Four electrons on a sphere

Four electrons move on a continuous sphere of radius R = 1.5 bohr. In units of R and ħ²/mR², and with angular momenta l, H = Σ½lᵢ² + ΣV over six pairs, with V = 1.5/r along the chord r. E is the lowest level of symmetry ³S°.

Bounds are rounded outwards (lower ones down, upper ones up); a tiny safety margin can shift even round values. Gaps come from the printed numbers.

Shells l = 0, 1, 2, 3, … have energies 0, 1, 3, 6, … This symmetry first occurs in the configuration sp³, and has 1, 1, 2, 2, 3, 2, 2, … multiplets at kinetic energies 3, 6, 7, 10, 11, 12, 13, … So r ≤ 2 gives E ≥ 3 + 6 × 0.75 = 7.5.

In Legendre polynomials 1/r = ΣPₖ and r = 4/3 − (4/5)P₁ − (4/21)P₂ − … By exchange symmetry and angular momentum J, that state and the first of some other symmetries have these numbers of pairs.
pair | J | ⟨1/r⟩ = ⟨P₀⟩ + ⟨P₁⟩ + … | ⟨r⟩ | ³S° | ⁵S° | ³P° | ¹P°
sp, antisymmetric | 1 | 1 − 1/3 = 2/3 | 8/5 | 1 | 3 | 5/2 | 3/2
sp, symmetric | 1 | 1 + 1/3 = 4/3 | 16/15 | 2 | 0 | 1/2 | 3/2
p², antisymmetric | 1 | 1 + 0 − 1/5 = 4/5 | 48/35 | 3 | 3 | 3/2 | 3/2
p², symmetric | 0 | 1 + 0 + 2/5 = 7/5 | 44/35 | 0 | 0 | 2/3 | 2/3
p², symmetric | 2 | 1 + 0 + 1/25 = 26/25 | 232/175 | 0 | 0 | 5/6 | 5/6
For ³S°, first order is 3 + 1.5 × (0.6667 + 2.6667 + 2.4000), so E ≤ 11.601. Bazley's V ≥ Π(ΠV⁻¹Π)⁻¹Π, with Π projecting on this configuration, puts 1/⟨r⟩ for ⟨1/r⟩, giving 3 + 1.5 × (0.6250 + 1.8750 + 2.1875) ≈ 10.031, but the untouched levels start at 6, so only that much is proved.

Projecting V + c on all products under a kinetic cut leaves the others above cut − 6c. For example 1/(V + 2.3) ≈ 0.281 − 0.0737P₁ − 0.0439P₂ − 0.0291P₃ − … Against Rayleigh–Ritz there, relative to the Coulomb shift 7.85:
cut | multiplets | c | lower | upper | gap | time
10 | 4 | 0 | 10.000 | 11.031 | 13% | 90 ms
13 | 11 | 0.3 | 10.626 | 10.885 | 3.3% | 0.18 s
18 | 23 | 1.1 | 10.683 | 10.870 | 2.4% | 0.50 s
25 | 52 | 2.3 | 10.732 | 10.845 | 1.4% | 2.1 s
At the last cut c = 0 would give 10.696. Altogether 10.732 ≤ E ≤ 10.845. In the trial state's main configurations, the projected (and trial) state has weight 0.889 (0.863) in sp³, 0.092 (0.113) in p³d, 0.008 (0.013) in p²df, 0.007 (0.006) in spd² and 0.002 (0.002) in pd³, and its pairs average P₁ ≈ −0.055 (−0.063), P₂ ≈ −0.112 (−0.115) and P₃ ≈ −0.007 (−0.014).

The same method encloses those other symmetries' lowest levels.
symmetry | first in | first order | lowest level | against E
⁵S° | sp³ | 3 + 1.5 × (2.0000 + 2.4000) ≈ 9.600 | [9.4803, 9.4880] | 1.2440 to 1.3647 below
³P° | sp³ | 3 + 1.5 × (1.6667 + 0.6667 + 1.2000 + 0.9333 + 0.8667) ≈ 11.000 | [10.22, 10.36] | 0.372 to 0.625 below
¹P° | sp³ | 3 + 1.5 × (1.0000 + 2.0000 + 1.2000 + 0.9333 + 0.8667) ≈ 12.000 | [10.89, 11.08] | 0.045 to 0.348 above